Ground-state bootstrap of a double well coupled to two harmonic modes

On the whole of ℝ³, with ħ = 1, H = ½(p_x² + p_y² + p_z²) + V and
  V = (x² − 1)² − 0.1x + 3(y − x)² + 0.5(z − x²)².
Bound the ground energy E₀ on both sides.

Bounds, including derived ones, are rounded outwards (lower ones down, upper ones up). Widths and growth factors come from the printed numbers, and keep two significant digits.

Expanded, V = 1.5x⁴ − x²z + x² − 6xy + 3y² + 0.5z² − 0.1x + 1. The partial derivatives of V are
  V_x = 6x³ − 2xz + 2x − 6y − 0.1
  V_y = −6x + 6y
  V_z = −x² + z
Stationarity, ⟨[H, O]⟩ = 0, gives
  O = xp_x: ⟨p_x²⟩ = 6⟨x⁴⟩ − 2⟨x²z⟩ + 2⟨x²⟩ − 6⟨xy⟩ − 0.1⟨x⟩
  O = yp_y: ⟨p_y²⟩ = −6⟨xy⟩ + 6⟨y²⟩
  O = zp_z: ⟨p_z²⟩ = −⟨x²z⟩ + ⟨z²⟩
  O = p_x: 6⟨x³⟩ − 2⟨xz⟩ + 2⟨x⟩ − 6⟨y⟩ − 0.1 = 0
  O = p_y: −6⟨x⟩ + 6⟨y⟩ = 0
So E₀ = ⟨ε⟩, with ε = 4.5x⁴ − 2.5x²z + 2x² − 12xy + 6y² + z² − 0.15x + 1.

Every state has ⟨O†O⟩ ≥ 0, and the ground state also has ⟨O†[H, O]⟩ ≥ 0, as O cannot lower its energy. For O = ∂_x + W, with a polynomial W, these are ⟨P⟩ ≥ 0 and ⟨N⟩ ≥ 0, where
  P = xV_x + W² − W_x, N = ½V_xx − 2WV_x + 0.5|∇W|², and likewise in the other variables.

From below:
  O = ∂_x − 0.1 + 1.9x − 1.6y + 0.1x²: P₁ = 6.01x⁴ + 0.38x³ − 0.32x²y − 2x²z + 5.59x² − 12.08xy + 2.56y² − 0.68x + 0.32y − 1.89
  O = ∂_y − 0.1 − 1.6x + 1.8y + 0.1x²: P₂ = 0.01x⁴ − 0.32x³ + 0.36x²y + 2.54x² − 11.76xy + 9.24y² + 0.32x − 0.36y − 1.79
  O = ∂_z + z − x²: P₃ = x⁴ − 3x²z + 2z² − 1
  ε − 0.5P₁ − 0.5P₂ − 0.5P₃ = 0.99x⁴ − 0.03x³ − 0.02x²y − 2.065x² − 0.08xy + 0.1y² + 0.03x + 0.02y + 3.34
This equals 2.2 + vᵀGv, where the positive pivots of G's Gaussian elimination show that it is a sum of squares:
  v = (y, x², x, 1), G = [0.1, −0.01, −0.04, 0.01; −0.01, 0.99, −0.015, −1.043; −0.04, −0.015, 0.021, 0.015; 0.01, −1.043, 0.015, 1.14], pivots ≈ 0.10, 0.99, 0.0046, 0.041
Hence E₀ ≥ 2.2.

Give weight 1 to x and weight 2 to y, z and each momentum. Both conditions, for all O up to a total weight, and stationarity, for products of two such O, form a semidefinite program in the moments. Its least and greatest ⟨H⟩ bound E₀, and its duals are checked exactly. The width between the bounds is relative to the zero-point energy, E₀ − min V ≈ 3.20.

constraints | free moments | lower | upper | width | seconds
⟨V⟩ with position moments only | 13 | −0.1007 | none | — | 0.01
weight 2, without ⟨O†[H, O]⟩ ≥ 0 | 9 | 2.29 | none | — | 0.02
weight 2 (8 operators) | 10 | 2.29 | 3.36 | 0.33 | 0.04
weight 3 (14 operators) | 28 | 3.043 | 3.31 | 0.083 | 0.09
weight 4 (35 operators) | 60 | 3.09619 | 3.09736 | 3.7×10⁻⁴ | 1
weight 5 (56 operators) | 136 | 3.096413 | 3.096450 | 1.2×10⁻⁵ | 8
weight 6 (112 operators) | 221 | 3.09642504 | 3.09642511 | 2.2×10⁻⁸ | 85

Trial states give E₀ ≤ 3.55 (Hartree product) and E₀ ≤ 3.09642508 (24 oscillator states a variable). The bootstrap's upper bound passes the first at weight 2.

With constraints left out at weight 4, each bound's distance from the opposite end of the best interval, [3.09642504, 3.09642508], grows by the factor in brackets:

restriction | lower | upper
momenta appear in no product | 3.012 (×360) | 3.35 (×270)
no O above weight 2 mixes variables | 3.056 (×170) | 3.27 (×190)
⟨O†O⟩ only without momenta | 2.30 (×3400) | 3.145 (×52)
⟨O†[H, O]⟩ ≥ 0 only to weight 3, stationarity kept | 3.061 (×150) | 3.31 (×230)
no O of weight 4 acts on x | 3.060 (×150) | 3.29 (×210)

The same constraints bound other means. The further columns are uncertified.

mean of | certified at weight 4 | a loose optimum at weight 2, without ⟨O†[H, O]⟩ ≥ 0 | Hartree product state
x | [0.1613, 0.1659] | 0.011 | 0.67
y | [0.1613, 0.1659] | 0.011 | 0.67
z | [0.4973, 0.4989] | 1.03 | 0.60
x² | [0.4973, 0.4989] | 1.03 | 0.60
y² | [0.5483, 0.5502] | 1.05 | 0.65
z² | [0.8066, 0.8081] | 1.57 | 0.86
xy | [0.3817, 0.3835] | 0.90 | 0.45
yz | [0.1178, 0.1205] | 0.027 | 0.40
xz | [0.1207, 0.1235] | 0.028 | 0.40

The covariance of x and y is in [0.3541, 0.3575], so they are correlated. The variance of y is at least 0.52, so the dipole sum rule makes its polarizability at least 4 × 0.52² ≥ 1.081. The harmonic approximation min V + ½Σω, with min V ≈ −0.101 and ω ≈ 0.79, 1.94, 4.58, gives 3.554, which is provably too high.